A ground-state mean from energy bounds: the transverse-field Ising model on an infinite decorated chain of three sites per cell

Each site has a spin ½ with Pauli matrices X, Y, Z, and a string is a product of these. H is the sum of h over all shifts of the site numbers by multiples of 3. Its ground-state energy is e₀ for each copy of h. Enclose ⟨O⟩ in any ground state that those shifts leave unchanged, for
  (a) h = −2Z₁Z₂ − 2Z₁Z₃ − 2Z₁Z₅ − 2Z₂Z₃ − 2Z₂Z₄ − 2Z₃Z₅ − X₁ − X₂ − X₃
    O = X₁ + X₂ + X₃
  (b) h = 3Z₁Z₂ + 3Z₁Z₃ − 2Z₁Z₅ − 2Z₂Z₃ − 2Z₂Z₄ + 3Z₃Z₅ − 2X₁ − X₂ − X₃
    O = −Z₁Z₂ − Z₁Z₃ + Z₁Z₅ + Z₂Z₃ + Z₂Z₄ − Z₃Z₅
  (c) h = −Z₁Z₂ − 2Z₁Z₃ − 2Z₁Z₅ − Z₂Z₃ − Z₂Z₄ − 2Z₃Z₅ − X₁ − X₂ − X₃
    O = Z₂Z₄

Bounds are rounded outwards (lower ones down, upper ones up). Percentages come from the rounded numbers as printed.

(a) For an upper bound, take the state (unnormalized, with Z = 1 on ↑), repeated every three sites:
  |↑↓↓⟩ + 7|↓↓↓⟩ on sites 3, 5 and 7, with ⟨X₃⟩ = 7/25, ⟨Z₃⟩ = −24/25, ⟨X₅⟩ = ⟨X₇⟩ = 0, ⟨Z₅⟩ = ⟨Z₇⟩ = −1, ⟨Z₃Z₅⟩ = 24/25, ⟨Z₅Z₇⟩ = 1
A term's mean is the product of its parts' means in the blocks. This gives ⟨h⟩ = −2·(−1)·(−1) − 2·(−1)·(−24/25) − 2·(−1)·(−1) − 2·(−1)·(−24/25) − 2 − 2·(24/25) − 7/25 = −12.04.

From here on, consider only states that H's shifts leave unchanged, so that a string and its shifts have the same mean. If K = h + λO has ⟨K⟩ ≥ L in every such state, then in a ground state λ⟨O⟩ is at least L minus the trial energy.

For λ = 1, K = −2Z₁Z₂ − 2Z₁Z₃ − 2Z₁Z₅ − 2Z₂Z₃ − 2Z₂Z₄ − 2Z₃Z₅. On any set of mutually anticommuting strings P, Σ⟨P⟩² ≤ 1, because the operator Σ⟨P⟩P has the mean Σ⟨P⟩² and squares to that same number. These inequalities can be added with weights. The weighted sets
  1 × {Z₁Z₂}
  1 × {Z₁Z₃}
  1 × {Z₂Z₃}
  1 × {Z₂Z₄}
  1 × {Z₁Z₅}
  1 × {Z₃Z₅}
add up to ⟨Z₁Z₂⟩² + ⟨Z₁Z₃⟩² + ⟨Z₁Z₅⟩² + ⟨Z₂Z₃⟩² + ⟨Z₂Z₄⟩² + ⟨Z₃Z₅⟩² ≤ 6. By Cauchy–Schwarz, with each squared coupling divided by its coefficient in that sum,
  ⟨K⟩² ≤ 6·(4 + 4 + 4 + 4 + 4 + 4) = 144,
so ⟨O⟩ ≥ (−√144 + 12.04) ≥ 0.040.

For λ = −1, K = −2Z₁Z₂ − 2Z₁Z₃ − 2Z₁Z₅ − 2Z₂Z₃ − 2Z₂Z₄ − 2Z₃Z₅ − 2X₁ − 2X₂ − 2X₃. The weighted sets
  1 × {Z₁Z₂, X₁}
  1 × {Z₁Z₃, X₃}
  1 × {Z₂Z₃, X₂}
  1 × {Z₂Z₄, X₂}
  1 × {Z₁Z₅, X₁}
  1 × {Z₃Z₅, X₃}
add up to ⟨Z₁Z₂⟩² + ⟨Z₁Z₃⟩² + ⟨Z₁Z₅⟩² + ⟨Z₂Z₃⟩² + ⟨Z₂Z₄⟩² + ⟨Z₃Z₅⟩² + 2⟨X₁⟩² + 2⟨X₂⟩² + 2⟨X₃⟩² ≤ 6. By Cauchy–Schwarz,
  ⟨K⟩² ≤ 6·(4 + 4 + 4 + 4 + 4 + 4 + 4/2 + 4/2 + 4/2) = 180,
so ⟨O⟩ ≤ (√180 − 12.04) ≤ 1.377.

Hence 0.040 ≤ ⟨O⟩ ≤ 1.377, which is 22% of [−3, 3]. Numerically (uncertified, on a ring of 12 sites) ⟨O⟩ ≈ 0.392.

(b) For an upper bound, start from the uniform mixture with Z₁Z₂ = Z₁Z₃ = −1, Z₂Z₄ = 1, repeated every three sites. With c = cos θ and s = sin θ, U = exp(iθG/2) has U†PU = cP + i·sPG if P anticommutes with G. Apply U, with all its repeats, for
  G = Y₁Z₂, c₁ = 40/41, s₁ = 9/41
Only products of the fixed strings have nonzero means in the starting state, so ⟨Z₁Z₂⟩ = ⟨Z₁Z₃⟩ = −c₁ = −40/41, ⟨Z₁Z₅⟩ = ⟨Z₂Z₄⟩ = c₁ = 40/41, ⟨Z₂Z₃⟩ = 1, ⟨Z₃Z₅⟩ = −1, ⟨X₁⟩ = s₁ = 9/41, ⟨X₂⟩ = ⟨X₃⟩ = 0. This gives ⟨h⟩ = 3·(−40/41) + 3·(−40/41) − 2·(40/41) − 2 − 2·(40/41) + 3·(−1) − 2·(9/41) = −623/41 ≤ −15.1951.

For λ = 1, K = 2Z₁Z₂ + 2Z₁Z₃ − Z₁Z₅ − Z₂Z₃ − Z₂Z₄ + 2Z₃Z₅ − 2X₁ − X₂ − X₃. The weighted sets
  2 × {Z₁Z₂, X₁}
  2 × {Z₁Z₃, X₁}
  1 × {Z₂Z₃, X₂}
  1 × {Z₂Z₄, X₂}
  1 × {Z₁Z₅, X₁}
  2 × {Z₃Z₅, X₃}
add up to 2⟨Z₁Z₂⟩² + 2⟨Z₁Z₃⟩² + ⟨Z₁Z₅⟩² + ⟨Z₂Z₃⟩² + ⟨Z₂Z₄⟩² + 2⟨Z₃Z₅⟩² + 5⟨X₁⟩² + 2⟨X₂⟩² + 2⟨X₃⟩² ≤ 9. By Cauchy–Schwarz,
  ⟨K⟩² ≤ 9·(4/2 + 4/2 + 1 + 1 + 1 + 4/2 + 4/5 + 1/2 + 1/2) = 486/5,
so ⟨O⟩ ≥ (−√(486/5) + 15.1951) ≥ 5.336.

From above we keep the trivial ⟨O⟩ ≤ 6.

Hence 5.336 ≤ ⟨O⟩ ≤ 6.000, which is 5.5% of [−6, 6]. Numerically ⟨O⟩ ≈ 5.880.

(c) For an upper bound, take the state, repeated every three sites:
  |↑↓↓⟩ + |↓↑↓⟩ + |↓↓↑⟩ + 7|↓↓↓⟩ on sites 1, 3 and 5, with ⟨X₁⟩ = ⟨X₃⟩ = ⟨X₅⟩ = 7/26, ⟨Z₁⟩ = ⟨Z₃⟩ = ⟨Z₅⟩ = −25/26, ⟨Z₁Z₃⟩ = ⟨Z₁Z₅⟩ = ⟨Z₃Z₅⟩ = 12/13
This gives ⟨h⟩ = −(−25/26)·(−25/26) − 2·(12/13) − 2·(12/13) − (−25/26)·(−25/26) − (−25/26)·(−25/26) − 2·(12/13) − 7/26 − 7/26 − 7/26 = −6165/676 ≤ −9.1198.

For λ = 1, K = −Z₁Z₂ − 2Z₁Z₃ − 2Z₁Z₅ − Z₂Z₃ − 2Z₃Z₅ − X₁ − X₂ − X₃. The weighted sets
  2 × {Z₁Z₂, X₂}
  3 × {Z₁Z₃, X₁}
  1 × {Z₁Z₃, X₃}
  2 × {Z₂Z₃, X₂}
  3 × {Z₁Z₅, X₁}
  1 × {Z₁Z₅, X₅}
  4 × {Z₃Z₅, X₃}
add up to 2⟨Z₁Z₂⟩² + 4⟨Z₁Z₃⟩² + 4⟨Z₁Z₅⟩² + 2⟨Z₂Z₃⟩² + 4⟨Z₃Z₅⟩² + 6⟨X₁⟩² + 5⟨X₂⟩² + 5⟨X₃⟩² ≤ 16. By Cauchy–Schwarz,
  ⟨K⟩² ≤ 16·(1/2 + 4/4 + 4/4 + 1/2 + 4/4 + 1/6 + 1/5 + 1/5) = 1096/15,
so ⟨O⟩ ≥ (−√(1096/15) + 9.1198) ≥ 0.571.

From above we keep the trivial ⟨O⟩ ≤ 1.

Hence 0.571 ≤ ⟨O⟩ ≤ 1.000, which is 21% of [−1, 1]. Numerically ⟨O⟩ ≈ 0.975.